Vibrational levels v = 0 to 7 of ¹¹B²⁰⁹Bi

The ³Π state of ¹¹B²⁰⁹Bi, not rotating and with electron spin ignored, is modelled in cm⁻¹ on the whole line by

H = −3.627 d²/dx² + V, V = 24730y² + 200y³ − 100y⁴ − 500y⁵, y = 1 − e⁻ˣ < 1.

Here x = 1.5(r − 2.151) for a bond length r in Å, and the reduced mass 10.458 u gives the kinetic coefficient K = 3.627. V was fitted to B3LYP/def2-TZVPP energies from 1.90 to 2.58 Å (rms error 2 cm⁻¹ about its unrounded minimum) and made to keep a single well outside that range; the rounded numbers define H.

Enclose the eigenvalues E₀ < … < E₇. Could a single Morse curve have these 8 levels? All claims are about this model, not about experiment.

Bounds, including derived ones and any figure marked "at least", are rounded outwards (lower ones down, upper ones up). Unless stated otherwise, widths and differences come from the printed numbers.

A lower bound on E₇ from a trial function needs one on E₈ first. The Morse curve M = 24330y² lies under V, since V − M ≈ 400y² + 200y³ − 100y⁴ − 500y⁵ is never negative for y ≤ 1 (Sturm's theorem). Its levels, 594.1209(v + ½) − 3.627(v + ½)², are lower bounds by the min–max principle: E₀ ≥ 296.1, E₁ ≥ 883.0, E₂ ≥ 1462.6, E₃ ≥ 2034.9, E₄ ≥ 2600.0, E₅ ≥ 3157.9, E₆ ≥ 3708.5, E₇ ≥ 4251.8 and E₈ ≥ 4787.9.

As trial functions take φ_v = exp(−(82.073 − v)x − 82.55e⁻ˣ) L_v^(164.146 − 2v)(165.1e⁻ˣ), with L a Laguerre polynomial. They are the eigenfunctions of a Morse curve close to 24716(y + 0.000279)², and their mean energies ε and variances σ² are rational. Kato's inequalities, ε − σ²/(β − ε) ≤ E_v ≤ ε + σ²/(ε − α) for E_(v−1) ≤ α < ε < β ≤ E_(v+1), pass each level's best bound so far to its neighbour. Going down, the first step is 4288.69182 − 1.970/(4787.9 − 4288.69182) for E₇. Going up from E₀ ≤ 298.5836, the first step is 890.35104 + 1.398/591.76744 for E₁.

v | ε | σ² | lower | upper
0 | 298.58357 | 0.6948 | 298.5823 | 298.5836
1 | 890.35104 | 1.398 | 890.3486 | 890.3535
2 | 1474.88860 | 1.274 | 1474.8863 | 1474.8908
3 | 2052.18333 | 0.9831 | 2052.1816 | 2052.1851
4 | 2622.22277 | 0.8641 | 2622.2212 | 2622.2243
5 | 3184.99494 | 1.026 | 3184.9930 | 3184.9968
6 | 3740.48831 | 1.431 | 3740.4857 | 3740.4909
7 | 4288.69182 | 1.970 | 4288.6878 | 4288.6955

Lehmann's method uses all functions at once: if (H − λ)(H − 4787.9) is negative on a j-dimensional space, at least j levels lie between λ and 4787.9, and as at most 8 lie below that, E_(8−j) > λ. Take exp(−(75.073 + k)x − 82.55e⁻ˣ) for k = 0, …, N − 1, which span φ₀ to φ₇ at N = 8. With Ritz values from above, the widths for some of the levels, in parts per million of the fundamental (591.8 cm⁻¹), are as follows. The first row is the table above, and the others are taken before rounding. Only the first row's time includes optimizing the exponents.

functions | E₀ | E₁ | E₃ | E₅ | E₆ | E₇ | time
one each | 2.2 | 8.3 | 5.9 | 6.4 | 8.8 | 13 | 700 ms
N = 8 | <0.001 | <0.001 | 0.017 | 0.65 | 1.3 | 4.5 | 8 ms
N = 12 | <0.001 | <0.001 | <0.001 | <0.001 | <0.001 | 0.48 | 10 ms
N = 16 | <0.001 | <0.001 | <0.001 | <0.001 | <0.001 | <0.001 | 20 ms

For v = 2 and 3, ε is provably below E_v (by up to 0.00027), so the mean alone would have been a false upper bound. The best of these enclosures for ¹¹B²⁰⁹Bi, rounded outwards, are:

v | E_v | E_v − 2E_(v−1) + E_(v−2)
0 | [298.58246, 298.58247] | –
1 | [890.35097, 890.35098] | –
2 | [1474.88887, 1474.88888] | [−7.23063, −7.23059]
3 | [2052.18353, 2052.18354] | [−7.24326, −7.24322]
4 | [2622.22273, 2622.22274] | [−7.25548, −7.25544]
5 | [3184.99464, 3184.99465] | [−7.26731, −7.26727]
6 | [3740.48783, 3740.48784] | [−7.27874, −7.27870]
7 | [4288.69126, 4288.69127] | [−7.28978, −7.28974]

A Morse spectrum has equal second differences, so these levels are not one. Extrapolating it from the lowest three gives 21E₂ − 35E₁ + 15E₀ for v = 7. That lies in [4289.11887, 4289.11958], and is too high by at least 0.42 cm⁻¹.

Gaps and ratios use the printed bounds unless stated. Intermediate decimals and uncertified values are each rounded from full precision.